Pairing of 6 active electrons in levels of a periodic 6×6 tight-binding lattice: quasi-spin bounds

Above three frozen levels, the model keeps five levels at ε = 0, 1, 2, 3, 4 (in model units), with room for Ω = 4, 10, 4, 4, 4 time-reversed pairs. All 6 electrons are paired (seniority 0). With p_j pairs in level j, and S₊ = Σ S_j₊ creating a pair in any state,
H = 2 p₂ + 4 p₃ + 6 p₄ + 8 p₅ − G S₊S₋, G = 0.25.
Bound the lowest energy E in this sector.

Bounds are rounded outwards (lower ones down, upper ones up), and the terms that go into them to the safe side. Gaps come from the printed numbers, unless stated otherwise.

The levels are quasi-spins 2, 5, 2, 2, 2, with S_j₊S_j₋ = p_j(Ω_j − p_j + 1). The Fermi sea p = (3, 0, 0, 0, 0) gives E ≤ 0 − 0.25·(3·2) = −1.5. The total quasi-spin is ≤ 13, so its Casimir gives S₊S₋ ≤ 3·24 = 72 and E ≥ 0 − 0.25·72 = −18. The state φ that attains 72 fills each level to 3/26, and has energy (3/26)·92 − 18 ≤ −7.38.

Cooper pairs as bosons. Since p_j ≥ S_j₊S_j₋/Ω_j, Cauchy–Schwarz shows that each pair has at least the energy z, for any z < 0 with G Σ Ω_j/(2ε_j − z) ≤ 1. At z = −3.853 that sum is 0.25·(4/3.853 + 10/5.853 + 4/7.853 + 4/9.853 + 4/11.853) < 1, so E ≥ 3·(−3.853) ≥ −11.56.

Cauchy–Schwarz. With weights w = 0.238, 0.411, 0.146, 0.113, 0.092 of sum 1, S₊S₋ ≤ Σ S_j₊S_j₋/w_j, so H ≥ Σ f_j(p_j) with convex f_j:
f₁ = −(0.25/0.238) p(5 − p), increments −4.20, −2.10, 0, 2.10
f₂ = 2 p − (0.25/0.411) p(11 − p), increments −4.08, −2.87, −1.65, −0.43, …, 6.87
f₃ = 4 p − (0.25/0.146) p(5 − p), increments −2.85, 0.58, 4.00, 7.42
f₄ = 6 p − (0.25/0.113) p(5 − p), increments −2.85, 1.58, 6.00, 10.42
f₅ = 8 p − (0.25/0.092) p(5 − p), increments −2.87, 2.57, 8.00, 13.43
The 3 smallest increments end at −2.87 (next: −2.87) and give p = (1, 1, 0, 0, 1), so E ≥ −4.202 − 4.083 + 0 + 0 − 2.87 ≥ −11.16.

Two-level pieces. Write H as a sum of four pieces, each with one step of the spectrum and a share of G, so that E is at least the sum of their minima. With q pairs above level k, a piece is tridiagonal in q, for two quasi-spins that Perron–Frobenius makes maximal.
k | piece | quasi-spins | q | lowest ≥
1 | 2 q − 0.1075 S₊S₋ | 2, 11 | 0 to 3 | −3.431
2 | 2 q − 0.08 S₊S₋ | 7, 6 | 0 to 3 | −4.087
3 | 2 q − 0.0525 S₊S₋ | 9, 4 | 0 to 3 | −2.946
4 | 2 q − 0.01 S₊S₋ | 11, 2 | 0 to 3 | −0.612
Piece 1 has diagonal (−0.645, −1.01, −0.945, −0.45) and off-diagonal −0.1075·(√132, √252, √240). Shifted by 3.431, its pivots are 2.79, 1.87, 0.932, 0.0038 > 0.
Piece 2 has diagonal (−2.88, −1.04, 1.12, 3.6) and off-diagonal −0.08·(√432, √572, √420). Shifted by 4.087, its pivots are 1.21, 0.756, 0.367, 0.36 > 0.
Piece 3 has diagonal (−2.52, −0.205, 2.32, 5.055) and off-diagonal −0.0525·(√384, √476, 18). Shifted by 2.946, its pivots are 0.426, 0.256, 0.151, 2.1 > 0.
Summing all four, E ≥ −11.08.

Barta. No off-diagonal element of H is positive, so E is at least the least local energy Hψ/ψ of any ψ > 0. With the amplitude Π x_j^p_j on each placement of the 3 pairs, Hψ/ψ = Σ 2ε_j p_j − G[3 + (Σ p_j/x_j)(Σ (Ω_j − p_j) x_j)]. For x = 1, 0.658, 0.491, 0.391, 0.325, the five lowest of the 35 fillings p and the highest are
(0, 3, 0, 0, 0): 6 − 0.25·(3 + 4.5593·13.434) ≥ −10.063
(0, 0, 0, 0, 3): 24 − 0.25·(3 + 9.23077·14.433) ≥ −10.057
(3, 0, 0, 0, 0): 0 − 0.25·(3 + 3·12.408) ≥ −10.056
(0, 0, 0, 3, 0): 18 − 0.25·(3 + 7.672635·14.235) ≥ −10.055
(0, 0, 0, 1, 2): 22 − 0.25·(3 + 8.7114·14.367) ≥ −10.040
(2, 0, 0, 0, 1): 8 − 0.25·(3 + 5.077·13.083) ≥ −9.356
So E ≥ −10.063.

The projected BCS state (S₁₊ + 0.67 S₂₊ + 0.49 S₃₊ + 0.39 S₄₊ + 0.32 S₅₊)³|0⟩/3! has a squared norm of about 159, the t³ coefficient of (1 + t)⁴ (1 + 0.4489 t)¹⁰ (1 + 0.2401 t)⁴ (1 + 0.1521 t)⁴ (1 + 0.1024 t)⁴. It has ⟨p⟩ ≈ 1.06, 1.33, 0.296, 0.191, 0.130 and, from unrounded values, Σ 2ε_j⟨p_j⟩ ≤ 6.02073 and ⟨S₊S₋⟩ ≥ 63.59819, so E ≤ 6.02073 − 0.25·63.59819 ≤ −9.8788. Barta's least and greatest local energies Hψ/ψ for a converged ψ > 0 (35 components, 20 ms) give −9.8797 ≤ E ≤ −9.8796, with ⟨p⟩ ≈ 1.06, 1.32, 0.299, 0.189, 0.129. That upper bound is a gain of 8.3796 on the sea, of which this projected state misses 0.0095%.

The column G = 0.25 gives the gap from each lower bound above to −9.8796, as a share of that gain. The other two use their own gains, and retuned, unrounded bounds.
method | G = 0.0625 | G = 0.25 | G = 1 | time
Casimir | 1303% | 97% | 18% | <1 ms
bosons | 187% | 20% | 11% | 0.1 s
Cauchy–Schwarz | 3.5% | 15% | 9.7% | 50 ms
two-level pieces | 127% | 14% | 0.80% | 50 ms
Barta | 60% | 2.2% | 0.10% | 40 ms